Error bounds on the O1–C3 spin correlation in [OCHCHCHCHO]⁻

C₄H₄O₂⁻ is the planar all-trans zigzag O–CH–CH–CH–CH–O, numbered 1 to 6 in that order. Its chain bonds lie in the yz plane at ±30° to +y, with the even atoms towards +z, and all its angles are 120°. Its bonds, and their symmetric copies, are O1–C2 = 1.26, C2–C3 = 1.42, C3–C4 = 1.42 and C–H = 1.09 Å. Ĥ is the Coulomb Hamiltonian of 7 π electrons (38 more are frozen) in 6 orbitals: π₁² π₂² π₃² π₄¹ of Hartree–Fock (ROHF) in cc-pVDZ, and the 2 virtual π combinations closest to the STO-3G space. Its rounded integrals define a finite-basis problem, not the continuum one. Energies are in mEh, with totals counted from E(ROHF) = −303.504 Eh. The spin-averaged Fock levels are π₁ −342 (21% each on O1 and O6), π₂ −319 (31% each on O1 and O6), π₃ −181 (33% each on C3 and C4), π₄ 103 (25% each on C3 and C4), π₅ 452 (32% each on C2 and C5) and π₆ 567 (24% each on C3 and C4). Percentages are uncertified weights of orbitals on atoms and, below, of vectors in excitations i → a of the ROHF determinant (only the largest are listed).

ψ is the lowest of 105 ²Bg states (in C₂h), and A is the O1–C3 spin correlation, the scalar product of the π spins on the two atoms, averaged over its C₂h images. Operators are projected on these states. Atomic orbitals are the valence STO-3G functions, projected on the active orbitals and Löwdin-orthogonalized. Enclose ⟨A⟩ in ψ from the means E, a and standard deviations σ, Δ of Ĥ, A in trial states φ: configuration interaction truncated by excitation rank. A sharp floor under the second level may be used. Bounds are rounded outwards. Widths are taken from the printed bounds; other table entries, intermediate steps and diagnostics use unrounded values.

As an exception, ratios quoted in the text come from the printed numbers. Bounds on sin θ are rounded up, and the worst-case cos θ down.

On the ²Bg states, verified factorizations give A₋ = −0.75 ≤ A ≤ A₊ = 0.25. The determinant's Δ² = 0.137² is 13% π₂ π₃ → π₅ π₆, 13% π₃ π₄ → π₅ π₆ and 9.2% π₃² → π₆², and its σ² = 199² is 18% π₁ π₂ → π₅ π₆, 9.5% π₂² → π₅² and 8.6% π₁ π₂ → π₄ π₅. The second ²Bg level (56% π₂ → π₄), rounded down, is β = 182. A verified Cholesky factorization of Ĥ − β plus a rank-one term proves that only ψ lies below it (this step needs the whole matrix, and is not timed below).

Write ψ = φ cos θ + χ sin θ, with χ ⊥ φ. Any admixture of levels above β adds to the spread of φ's energy, so (Temple, Eckart) tan θ ≤ σ/(β − E), which for CIS is 183.4/(182 + 7.0): at worst, sin θ = 0.6964 and cos θ = 0.7176. If B ⪰ 0 has mean b in φ, Cauchy–Schwarz gives ⟨B⟩ ≥ ⟨ψ|B|φ⟩²/b ≥ (b cos θ − Δ sin θ)²/b for a positive bracket (Weinhold). Here a = 0.001 and Δ = 0.1302. For B = A + 0.75 the bracket is 0.751×0.7176 − 0.1302×0.6964 = 0.448, so ⟨A⟩ ≥ −0.75 + 0.448²/0.751 ≈ −0.49. For B = 0.25 − A the bracket is 0.249×0.7176 − 0.1302×0.6964 = 0.088, so ⟨A⟩ ≤ 0.25 − 0.088²/0.249 ≈ 0.22.

The same steps for each trial state, with the milliseconds taken to find it, give:
φ | dimension | ms | E | σ | a | Δ | sin θ ≤ | lower | upper
ROHF | 1 | <0.1 | 0.0 | 199 | −0.007 | 0.137 | 0.738 | −0.54 | 0.23
CIS | 9 | 0.2 | −7.0 | 183 | 0.001 | 0.130 | 0.697 | −0.49 | 0.22
CISD | 44 | 0.2 | −42.5 | 46.9 | 0.003 | 0.150 | 0.205 | −0.09 | 0.07
CISDT | 86 | 0.4 | −43.3 | 34.0 | 0.003 | 0.150 | 0.150 | −0.06 | 0.06
CISDTQ | 104 | 0.7 | −43.9 | 0.508 | 0.0032 | 0.151 | 0.00225 | 0.0025 | 0.0040

The ROHF value, −0.00723, is first excluded by CISDTQ, and that proves that correlation in this space raises ⟨A⟩ by 0.0097 to 0.0113. ⟨A⟩ is positive, as CISDTQ is the first to prove; ROHF has it wrong. The width at CISDTQ is 14% of 0.0104, the distance from ROHF's −0.0072 to the uncertified true 0.0032.

Diagonalization (uncertified) gives E₀ = −43.89 and ⟨A⟩ = 0.00324, and locates the slack. For some of the trial states, the table compares the bound on sin θ that an exact E₀ would allow with the true value, and then shows what the error χ is made of and how much it changes ⟨A⟩:
φ | E − E₀ | Eckart's √((E − E₀)/(β − E₀)) | true sin θ | χ | unsigned cosine of χ and (A − a)φ | linear term, sin 2θ ⟨χ, Aφ⟩ | ⟨A⟩ − a
CIS | 37 | 0.41 | 0.21 | 89% doubles | 0.039 | 0.0021 | 0.0020
CISD | 1.4 | 0.079 | 0.032 | 59% triples | 0.049 | 0.00047 | 0.00045
CISDT | 0.60 | 0.052 | 0.018 | 94% quadruples | 0.023 | 0.00013 | 0.00013
CISDTQ | 0.00012 | 0.00072 | 0.00023 | 97% 5-fold excitations | 0.0024 | −1.7×10⁻⁷ | −1.7×10⁻⁷

At CISD, the bound on sin θ is 6.4 times the truth: it allows for an error only 226 above E₀, while the root-mean-square excitation is 1450. For CISD, (A − a)φ is 79% doubles and χ mainly triples, and taking the two as parallel overstates the linear term 20-fold.

With CISDTQ's sin θ ≤ 0.00225, the same quantity at some other places (* averaged over equivalent places) is bounded too:
place | range | ROHF | a | Δ | lower | upper
O1–C2* | [−0.75, 0.25] | −0.1926 | −0.2504 | 0.245 | −0.2516 | −0.2493
C2–C3* | [−0.75, 0.25] | −0.1041 | −0.1437 | 0.249 | −0.1448 | −0.1425
C3–C4 | [−0.75, 0.25] | −0.1087 | −0.1514 | 0.343 | −0.1530 | −0.1498
O1–C4* | [−0.75, 0.25] | 0.0066 | 0.0079 | 0.153 | 0.0072 | 0.0086
O1–C5* | [−0.75, 0.25] | 0.0051 | 0.0047 | 0.184 | 0.0039 | 0.0056
O1–O6 | [−0.75, 0.25] | 0.0061 | 0.0167 | 0.186 | 0.0158 | 0.0176
C2–C4* | [−0.75, 0.25] | 0.0112 | 0.0163 | 0.173 | 0.0155 | 0.0171

This proves the order O1–C2 < C3–C4 < C2–C3 < {O1–C3, O1–C5} < O1–C4 < {C2–C4, O1–O6}.

Varying C3–C4, with new orbitals, CISDTQ gives:
C3–C4 | β − E | σ | sin θ ≤ | range | a | Δ | lower | upper
1.20 Å | 242 | 0.522 | 0.00216 | [−0.75, 0.25] | 0.0022 | 0.151 | 0.0015 | 0.0029
1.42 Å | 226 | 0.508 | 0.00225 | [−0.75, 0.25] | 0.0032 | 0.151 | 0.0025 | 0.0040
1.60 Å | 216 | 0.495 | 0.00230 | [−0.75, 0.25] | 0.0038 | 0.152 | 0.0031 | 0.0046
1.70 Å | 210 | 0.482 | 0.00230 | [−0.75, 0.25] | 0.0041 | 0.153 | 0.0034 | 0.0049